Barta bounds for the even (0,1) level of charges 2 and 1 in a plane at R = 1

An electron in ℝ² has H = −½Δ − 2/r_A − 1/r_B in atomic units, with A and B fixed 1 apart. With ξ = r_A+r_B and η = r_B−r_A, the even (0,1) state is f(ξ)g(η), where f has no node and g has one node. We enclose its energy E without any integral.

Bounds are rounded outwards (lower ones down, upper ones up). Gaps come from the printed bounds.

For E = −2p², 2r_Ar_B(H−E) acts on fg as the sum of
X = −(ξ²−1)∂² − ξ∂ + p²(ξ²−1) − 3ξ and Y = −(1−η²)∂² + η∂ + p²(1−η²) − η.
X's lowest eigenvalue α and Y's second β grow with p and cancel at this level, so α + β ≥ 0 at some p proves E ≥ −2p². Barta's inequality, applied between the nodes, keeps them within the ranges of Xf/f and Yg/g for trial functions with the right numbers of nodes. These ratios have poles unless Xf and Yg vanish at the nodes.

From below, take p = 1.38, t = (ξ−1)/(ξ+1) in [0,1), and f = (ξ+1)^(0.59) e^(−1.38ξ)h(t). Then Xf/f has the term (2.76×1.09 − 3)ξ ≥ 0.0084, and the rest is −1.9234 − 0.0531t − [t(1−t)²h″ + (0.5 − 6.34t + 0.32t²)h′]/h. Put h = exp(∫v dt) with v = 0.01. That makes the rest
−1.9284 + 0.0102t − 0.003t² − 0.0001t³,
which runs from −1.9284 at t = 0 to −1.9213 at 1. Adding the ξ term's 0.0084, α ≥ −1.920.
Put g = (η−0.58)exp(∫v dη) with v = ℓ + (η−0.58)(0.46 − 0.02η), where ℓ ≈ 0.4370 has the least degree that makes Yg vanish at 0.58. Then Yg/g = 1.9044 − η − 1.9044η² − (1−η²)(0.5006 + 0.1205η + 0.2156η² − 0.0189η³ + 0.0004η⁴) + η(0.1702 + 0.4716η − 0.02η²) − (−0.5869 − 0.9140η − 0.92η² + 0.04η³), the last bracket coming from differentiating the factor (η−0.58). That is
1.9908 − 0.0363η − 0.2278η² + 0.0794η³ + 0.2152η⁴ − 0.0189η⁵ + 0.0004η⁶,
whose turning and end values are 1.9543 at η = −1, 1.9278 at −0.80, 1.9922 at −0.08, 1.9289 at 0.66 and 2.0028 at 1. So β ≥ 1.927, α + β ≥ 0.007, and E ≥ −2(1.38)² ≥ −3.809. Here and below, coefficients are shown rounded, but each step and value uses the exact ones.

From above, take p = 1.362, and f = (ξ+1)^(0.601) e^(−1.362ξ)h(t). Then Xf/f has the term (2.724×1.101 − 3)ξ ≤ −0.000876, and the rest is −1.9376 − 0.0607t − [t(1−t)²h″ + (0.5 − 6.246t + 0.298t²)h′]/h. Put h = exp(∫v dt) with v = 0.01. That makes the rest
−1.9426 + 0.0017t − 0.0028t² − 0.0001t³,
whose turning and end values are −1.9426 at t = 0, −1.9424 at 0.29 and −1.9438 at 1. Adding the ξ term's −0.000876, α ≤ −1.943.
Put g = (η−0.567)exp(∫v dη) with v = ℓ + (η−0.567)(0.475 + 0.014η), where ℓ ≈ 0.4178 has the least degree that makes Yg vanish at 0.567. Then Yg/g = 1.8550 − η − 1.8550η² − (1−η²)(0.4891 + 0.1667η + 0.2223η² + 0.0131η³ + 0.0002η⁴) + η(0.1485 + 0.4671η + 0.014η²) − (−0.5238 − 0.8077η − 0.95η² − 0.028η³)
= 1.8897 − 0.2106η − 0.1712η² + 0.1956η³ + 0.2221η⁴ + 0.0131η⁵ + 0.0002η⁶,
whose turning and end values are 1.9427 at η = −1, 1.9350 at −0.83, 1.9413 at −0.50, 1.7738 at 0.60 and 1.9390 at 1. So β ≤ 1.943, α + β ≤ 0, and E ≤ −2(1.362)² ≤ −3.710.

At p = 1.38, α's floor −1.920 becomes −1.969 without the coefficient 0.01. At p = 1.38, β's floor 1.927 becomes 1.68 with the node 0.58 at 0.53, 1.87 with the node 0.58 at 0.63, 1.22 without the coefficient 0.46 and 1.905 without the coefficient −0.02. Without (ξ+1)^(0.59), Xf/f would fall like −1.62ξ and give no bound.

Tuning p, the nodes and the polynomials in the two exponents, of the listed degrees in t and η, gives these bounds on E. It starts from a fit to the finite-difference results below. The slack is how far the floors lie under α and β at the true p.
degrees | lower | upper | gap/(−E) | slack under α, β | time
0, 1 | −6.68 | −2.41 | 114% | 0.05, 0.6 | 0.1 s
0, 2 | −3.89 | −3.69 | 5.4% | 0.05, 0.02 | 80 ms
1, 3 | −3.781 | −3.714 | 1.8% | 0.0002, 0.02 | 0.2 s
1, 4 | −3.7372 | −3.7343 | 0.078% | 0.0002, 0.0005 | 0.1 s
2, 5 | −3.7367 | −3.7344 | 0.062% | 4×10⁻⁶, 0.0005 | 0.2 s
3, 7 | −3.735455 | −3.735372 | 0.0022% | <10⁻⁶, 2×10⁻⁵ | 0.2 s
4, 9 | −3.7354196 | −3.7354165 | 8.3×10⁻⁵% | <10⁻⁶, <10⁻⁶ | 0.3 s

Finite differences, uncertified, give E ≈ −3.73542 and α = −β ≈ −1.937, with g vanishing at η ≈ 0.574.